Exactly solvable pieces for the mixed-spin (2, 1/2) Heisenberg model on a modulated simple cubic lattice, J = (3/4, 2/3, 1)

Spins 2 (A sites) and 1/2 (B sites) sit on an infinite simple cubic lattice with a periodic pattern of couplings. Its 3D cell has two sites (A, B), and A(1,0,0) is A shifted by (1,0,0) cells. Each cell's six bonds form three symmetry classes:
class 1, J₁ = 3/4: A–A(1,0,0), A–A(0,1,0) (making sheets)
class 2, J₂ = 2/3: B–B(1,0,0), B–B(0,1,0) (making sheets)
class 3, J₃ = 1: A–B, A–B(0,0,1) (making chains)
H = Σ J Sᵢ·Sⱼ counts each bond once, with ħ = 1. Bound the ground-state energy per site, e.

Decimal bounds are rounded outwards (lower ones down, upper ones up). Gaps and percentages come from the printed numbers.

Let cₖ be the mean of ⟨S·S⟩ over class k. The classes have 1, 1 and 1 bonds per site, so e = (3/4)c₁ + (2/3)c₂ + c₃. An operator inequality on a small piece, averaged over its symmetry copies, constrains c₁, c₂ and c₃ in any state. Minimizing e under such constraints gives a lower bound. A piece's sites are numbered as listed, and a sum of spins shares its letter with its quantum number.

Single bonds allow −6 ≤ c₁ ≤ 4 for spins 2 and 2, −3/4 ≤ c₂ ≤ 1/4 for spins 1/2 and 1/2 and −3/2 ≤ c₃ ≤ 1 for spins 1/2 and 2, so e ≥ −13/2, with the optimum c = (−6, −3/4, −3/2).

Stars.
(a) On the four-arm star {B, B(1,0,0), B(−1,0,0), A, A(0,0,−1)}, K = S₂+S₃+S₄+S₅ and T = S₁+K give S₁·K = (1/2)T(T+1) − (1/2)K(K+1) − 3/8, with minimum −3 at (K, T) = (5, 9/2) (next −5/2 at (4, 7/2), then −2 at (3, 5/2)). Its bonds 1–2, 1–3 (class 2) and 1–4, 1–5 (class 3) give 2c₂ + 2c₃ ≥ −3, which the last optimum's −9/2 violates.
(b) On the six-arm star {A, B, B(0,0,1), A(1,0,0), A(−1,0,0), A(0,1,0), A(0,−1,0)}, K = S₂+…+S₇ and T = S₁+K give S₁·K = (1/2)T(T+1) − (1/2)K(K+1) − 3, with minimum −20 at (K, T) = (9, 7) (next −18 at (8, 6), then −16 at (7, 5)). Its bonds 1–4, 1–5, 1–6, 1–7 (class 1) and 1–2, 1–3 (class 3) give 4c₁ + 2c₃ ≥ −20, which the last optimum's −27 violates.
(c) On the six-arm star {B, B(1,0,0), B(−1,0,0), B(0,1,0), B(0,−1,0), A, A(0,0,−1)}, K = S₂+…+S₇ and T = S₁+K give S₁·K = (1/2)T(T+1) − (1/2)K(K+1) − 3/8, with minimum −7/2 at (K, T) = (6, 11/2) (next −3 at (5, 9/2), then −5/2 at (4, 7/2)). Its bonds 1–2, 1–3, 1–4, 1–5 (class 2) and 1–6, 1–7 (class 3) give 4c₂ + 2c₃ ≥ −7/2, which the last optimum's −6 violates.
By (a), (b) and (c), e = (7/24)(2c₂ + 2c₃) + (3/16)(4c₁ + 2c₃) + (1/48)(4c₂ + 2c₃) ≥ −7/8 − 15/4 − 7/96 = −451/96, now at c = (−35/8, −1/4, −5/4).

Complete multipartite pieces.
(d) On the square {A, A(1,1,0), A(1,0,0), A(0,1,0)} (opposite corners first), K = S₁+S₂, L = S₃+S₄ and T = K+L give K·L = (1/2)T(T+1) − (1/2)L(L+1) − (1/2)K(K+1), with minimum −20 at (K, L, T) = (4, 4, 0) (next −19 at (4, 4, 1)). Its four bonds of class 1 give 4c₁ ≥ −20, which the last optimum's −35/2 satisfies.
They gain nothing, as c = (−35/8, −1/4, −5/4) still satisfies all 3 inequalities kept for these pieces. The others are c₁ + c₂ + 2c₃ ≥ −35/4, from equal weights on the square {B, A(1,0,0), B(1,0,0), A} (opposite corners first); and 4c₂ ≥ −2, from equal weights on the square {B, B(1,1,0), B(1,0,0), B(0,1,0)} (opposite corners first).

Trial states give upper bounds.
Put B down and A up, reversing with each step along the first or second axis. Then 2 of 2, 2 of 2 and 2 of 2 bonds are antiparallel, so c = (−4, −1/4, −1) and e ≤ −25/6 < −4.1666.
On each antiparallel bond, with i up and j down, now apply exp(−2iθ SˣᵢSʸⱼ), and write s = sin θ, u = cos θ. These gates commute, and a partner of spin S shortens a site's mean spin by u^(2S). Summing 2S over a site's partners gives m = 18 (A) and 12 (B). With g = uᵐ⁻¹, a gated bond's ⟨S·S⟩ is multiplied by gᵢgⱼ + s(gᵢ + gⱼ):
  c₁ = −4u³⁴ − 8su¹⁷
  c₂ = −(1/4)u²² − (1/2)su¹¹
  c₃ = −u²⁸ − su¹¹ − su¹⁷
At s = 0.06, c ≈ (−4.22763, −0.26969, −1.06777) and e ≤ −4.4182.

Each row keeps the pieces above it, except in the last column. Gaps run from the exact fractions above to the −4.4182 of the gated state, relative to its magnitude.
pieces added | inequalities kept for these pieces (the strongest for each left side) | e ≥ | gap | e ≥ from these and single bonds
single bonds | 6 | −6.5000 | 47% | −6.5000
stars | 11 | −4.6980 | 6.3% | −4.6980
complete multipartite pieces | 3 | −4.6980 | 6.3% | −5.5834
The last column also rests on:
  for complete multipartite pieces, e = c₃ + (3/16)(4c₁) + (1/6)(4c₂) ≥ −3/2 − 15/4 − 1/3 = −67/12
Of the inequalities kept in all rows together, eight aren't printed above, as no bound in the table needs them.

So −4.6980 ≤ e ≤ −4.4182. The gated state leaves slack 0.3251 in (a), 0.9539 in (b) and 0.2857 in (c). Multiplied by 7/24, 3/16 and 1/48, that is 34%, 64% and 2% of the gap of 0.2798. With e ≤ −4.4182, single bonds and the lettered inequalities force −4.855 ≤ c₁ ≤ −3.890; c₂ ≥ −0.730; c₃ ≤ −0.290.

Varying J₁ alone also uses:
  c₂ + 2c₃ ≥ −11/4, from equal weights on the three-arm star {B, B(1,0,0), A, A(0,0,−1)}
  4c₂ ≥ −3/2, from equal weights on the four-arm star {B, B(1,0,0), B(−1,0,0), B(0,1,0), B(0,−1,0)}
The bound is then a broken line:
J₁ | optimal c | e ≥
0 to 4/3 | (−35/8, −1/4, −5/4) | −17/12 − (35/8)J₁
4/3 to 2 | (−9/2, −3/8, −1) | −5/4 − (9/2)J₁